The best order of 6 unequal parallel dipoles in a linear harmonic trap

6 classical particles move on the x axis: 4 of kind A (moment q = 1, trap energy 0.5x²), 1 of kind B (moment q = 2, trap energy 0.5x²) and 1 of kind C (moment q = 9, trap energy 0.5x²). A pair at distance r adds qq′/r³. Find the order in the ground state, and enclose its energy E₀.

Bounds, including the cost of other orders, are rounded outwards (lower ones down, upper ones up), and the closest rival's energy down and its slack up. Percentages come from the printed bounds.

Clusters first. Write each trap energy as kx²/2. The k total 6, so Lagrange's identity bounds the trap energy below by Σ_pairs kk′r²/12, and each pair can be minimized alone.
pair | number | energy | best r | minimum
AA | 6 | (1/12)r² + 1/r³ | 1.783 | 0.4413
AB | 4 | (1/12)r² + 2/r³ | 2.048 | 0.5824
AC | 4 | (1/12)r² + 9/r³ | 2.766 | 1.0629
BC | 1 | (1/12)r² + 18/r³ | 3.178 | 1.4024
So E₀ ≥ 10.63. The sum of a triple's three such pair energies has the minimum (certified as below) AAA 1.748 (×4), AAB 2.042 (×6), AAC 3.023 (×6), BAC 3.439 (×4). Each pair lies in 4 triples, and dividing the total by 4 gives E₀ ≥ 12.78. The 15 clusters of 4, divided by 6, give 14.78. The 6 clusters of 5, divided by 4, give 16.66.

In a fixed order each pair energy is convex in x′ − x, so it lies above its tangent at trial positions, a constant force 3qq′/r⁴. The particles then decouple. With G the net force on one from the others, minimizing kx²/2 − Gx gives E ≥ E_trial − Σ (kx − G)²/(2k) for that whole order. Take BAAAAC at −2.78, −1.52, −0.56, 0.37, 1.33, 3.15. For each later particle, a row gives the distance, the pair energy and the force on that particle.
B₁ | 1.26, 0.9998, 2.381 | 2.22, 0.1828, 0.247 | 3.15, 0.064, 0.061 | 4.11, 0.0288, 0.021 | 5.93, 0.0863, 0.044
A₂ | 0.96, 1.1303, 3.532 | 1.89, 0.1481, 0.235 | 2.85, 0.0432, 0.045 | 4.67, 0.0884, 0.057
A₃ | 0.93, 1.2432, 4.01 | 1.89, 0.1481, 0.235 | 3.71, 0.1762, 0.143
A₄ | 0.96, 1.1303, 3.532 | 2.78, 0.4189, 0.452
A₅ | 1.82, 1.4929, 2.461
particle | G | kx | slack
B₁ | −2.754 | −2.78 | 0.00034
A₂ | −1.488 | −1.52 | 0.00051
A₃ | −0.609 | −0.56 | 0.0012
A₄ | 0.322 | 0.37 | 0.0012
A₅ | 1.372 | 1.33 | 0.00088
C₆ | 3.157 | 3.15 | 2.5×10⁻⁵
The rows' pair energies sum to 1.3617 + 1.41 + 1.5675 + 1.5492 + 1.4929, and the trap adds 11.0904. The minimum for BAAAAC is therefore in [18.4675, 18.4718].

trial for BAAAAC | lower | upper | gap/E₀
equal spacing 1.2 from −3, matched to the equilibrium | −133 | 23 | 845%
equilibrium rounded to 0.1 | 12.0 | 18.6 | 36%
equilibrium rounded to 0.01 | 18.4675 | 18.4718 | 0.023%
equilibrium rounded to 0.001 | 18.471483 | 18.471522 | 0.00021%
Measured from the final upper bound, the cluster bounds leave 42%, 31%, 20% and 9.8%.

The closest rival, ABAAAC, taken at −2.85, −1.63, −0.51, 0.42, 1.38, 3.19, has the unbalanced forces −0.014, 0.012, 0.034, −0.034, −0.046, 0.049, so it can't go below its energy less its slack, 19.440 − 0.004 = 19.436. Certifying all 15 orders (up to reflection) at their equilibria, in interval arithmetic, took 0.03 s.
rank | order | spacings | E, at least
1 | BAAAAC | 1.26, 0.96, 0.93, 0.96, 1.82 | 18.471519
2 | ABAAAC | 1.22, 1.12, 0.93, 0.96, 1.82 | 19.440
3 | AABAAC | 1.05, 1.11, 1.09, 0.96, 1.82 | 19.90
4 | AAAABC | 1.06, 0.95, 0.92, 1.11, 2.06 | 19.92
5 | AAABAC | 1.05, 0.95, 1.08, 1.13, 1.83 | 20.02
6 | ACAAAB | 1.68, 1.59, 0.93, 0.95, 1.24 | 22.59
7 | AAAACB | 1.05, 0.94, 0.92, 1.58, 1.97 | 23.20
8 | ABAACA | 1.21, 1.11, 0.93, 1.59, 1.67 | 23.64
9 | AABACA | 1.04, 1.09, 1.09, 1.60, 1.67 | 24.23
10 | AACAAB | 1.04, 1.55, 1.53, 0.95, 1.24 | 24.42
11 | AAACAB | 1.04, 0.94, 1.53, 1.57, 1.25 | 24.57
12 | AAABCA | 1.04, 0.93, 1.06, 1.82, 1.66 | 24.70
13 | AACABA | 1.04, 1.54, 1.54, 1.12, 1.19 | 25.60
14 | AAACBA | 1.03, 0.94, 1.52, 1.79, 1.18 | 26.11
15 | AABCAA | 1.03, 1.08, 1.76, 1.54, 1.03 | 26.55
The first equilibrium's energy is at most 18.471520. So 18.471519 ≤ E₀ ≤ 18.471520, and the ground state is BAAAAC. Any inequivalent order costs at least 0.96 more, about 5.2% of E₀.